Temple's bound with a proved gap for a C₇H₇ radical with one square in the Hubbard model

The molecule is C₇H₇, with the SMILES [CH2]C1=CC(C=C)=C1. Its seven carbons, numbered in that order, have one π orbital each, and the seven bonds are 1–2–3–4–5–6, 2–7 and 4–7. The Hamiltonian is H = −t Σ hᵢⱼ + U Σ nᵢ↑nᵢ↓, where hᵢⱼ = Σσ (c†ᵢσ cⱼσ + h.c.) hops along a bond. Here t = 1 and U = 0.75, so energies are in units of t.

With seven π electrons and total spin 1/2, this finite lattice model has 784 multiplets, with energies E₀ ≤ E₁ ≤ …. We bound E₀ from both sides, using only products of the Hamiltonian with vectors.

Bounds are rounded outwards: lower ones (including Temple's ρ) down, and upper ones (the mean energies) up. Differences and percentages come from the printed numbers.

Temple's inequality says that a state with mean energy m and variance σ² gives E₀ ≥ m − σ²/(ρ − m), provided that m < ρ ≤ E₁. It follows from ⟨(H − E₀)(H − ρ)⟩ ≥ 0. A Ritz value for E₁ is an upper bound, so it can't serve as ρ. But the repulsion is positive, so no level Eⱼ falls as U grows, and at U = 0 all are known. The Hückel levels are ±2.2638, ±1.2793, ±0.4883 and 0. Listing their occupations from the lowest up, the free doublets begin:

level | occupations | energy
E₀ | 2221 | −8.0628
E₁–E₂ | 22201, 2212 | −7.5745
E₃–E₄ | 22111 | −7.0862
E₅–E₆ | 222001, 2122 | −6.7835
E₇–E₈ | 22102, 22021 | −6.5979
E₉–E₁₂ | 221101, 21211 | −6.2952
E₁₃ | 22012 | −6.1096
E₁₄–E₁₉ | 221011, 220201, 21202, … | −5.8069

The free E₁ gives ρ = −7.575, but at U = 0.75 the best trial state has m = −6.926563, which is above it. So start from E₁₄ ≥ −5.807 and raise U in steps, with the start and the steps planned from the numerical low spectrum up to the final U. Eⱼ ≥ x means that at most j levels lie below x, so finding i of them in a window under x leaves at most j − i below the window, there and at all larger U. Residuals verify each value to 10⁻⁴ (0.02 s in all, without the planning).

U | known | eigenvalues found below that | conclusion
0.15 | E₁₄ ≥ −5.807 | −5.8654, −6.0084, −6.0452, −6.0580, −6.0917 | E₉ ≥ −6.092
0.25 | E₉ ≥ −6.092 | −6.1277, −6.1543, −6.3230, −6.33091 | E₅ ≥ −6.332
0.4 | E₅ ≥ −6.332 | −6.3640 | E₄ ≥ −6.365
0.5 | E₄ ≥ −6.365 | −6.3736 | E₃ ≥ −6.374
0.65 | E₃ ≥ −6.374 | −6.3832, −6.4674 | E₁ ≥ −6.468

So ρ = −6.468 is valid at U = 0.75, whereas such a chain from E₉ or E₁₃ is estimated to end near −6.80. The trial states are Lanczos vectors grown from the free ground doublet, which has Σ⟨nᵢ↑nᵢ↓⟩ = 5×0.2500 + 2×0.1875 = 1.6250, and so m ≈ −8.0628 + 0.75×1.6250. The tridiagonal matrix begins with −6.84, −2.00, −0.76, 0.35, 2.03 on its diagonal and 0.58, 1.96, 2.81, 3.67 beside it. Lehmann's bound is Temple's for the vector of the same Krylov space that makes it highest. Widths are shares of the 0.0826 that m gains in all.

Lanczos steps | m ≥ E₀ | σ² | ρ − m | Temple | width | Lehmann | width
0 | −6.844 | 0.337 | 0.376 | −7.75 | 1097% | −7.75 | 1097%
1 | −6.912 | 0.0527 | 0.444 | −7.04 | 155% | −7.02 | 131%
2 | −6.922 | 0.0142 | 0.454 | −6.954 | 39% | −6.946 | 29%
3 | −6.9250 | 0.00565 | 0.4570 | −6.938 | 16% | −6.9329 | 9.6%
4 | −6.9259 | 0.00198 | 0.4579 | −6.9303 | 5.3% | −6.9286 | 3.3%
6 | −6.926406 | 0.000439 | 0.458406 | −6.92737 | 1.2% | −6.92688 | 0.57%
8 | −6.92653 | 0.000139 | 0.45853 | −6.92684 | 0.38% | −6.92665 | 0.15%
10 | −6.926563 | 0.0000069 | 0.458563 | −6.926579 | 0.019% | −6.926575 | 0.015%

Taking E₀ ≈ −6.926563, after one step the upper bound is off by 0.015 and Temple's by 0.11. The inequality allows the admixed states to sit at ρ, 0.459 above E₀, while their typical excitation energy σ²/(m − E₀) is 0.0527/0.015 ≈ 3.5. The numerical E₁ ≈ −6.309 in place of ρ would narrow Temple's last bracket by a factor of 1.35. Temple's last bound is −6.926579, and Lehmann's best gives −6.926575 ≤ E₀ ≤ −6.926563. This doublet is nondegenerate, with the next at least 0.458563 higher.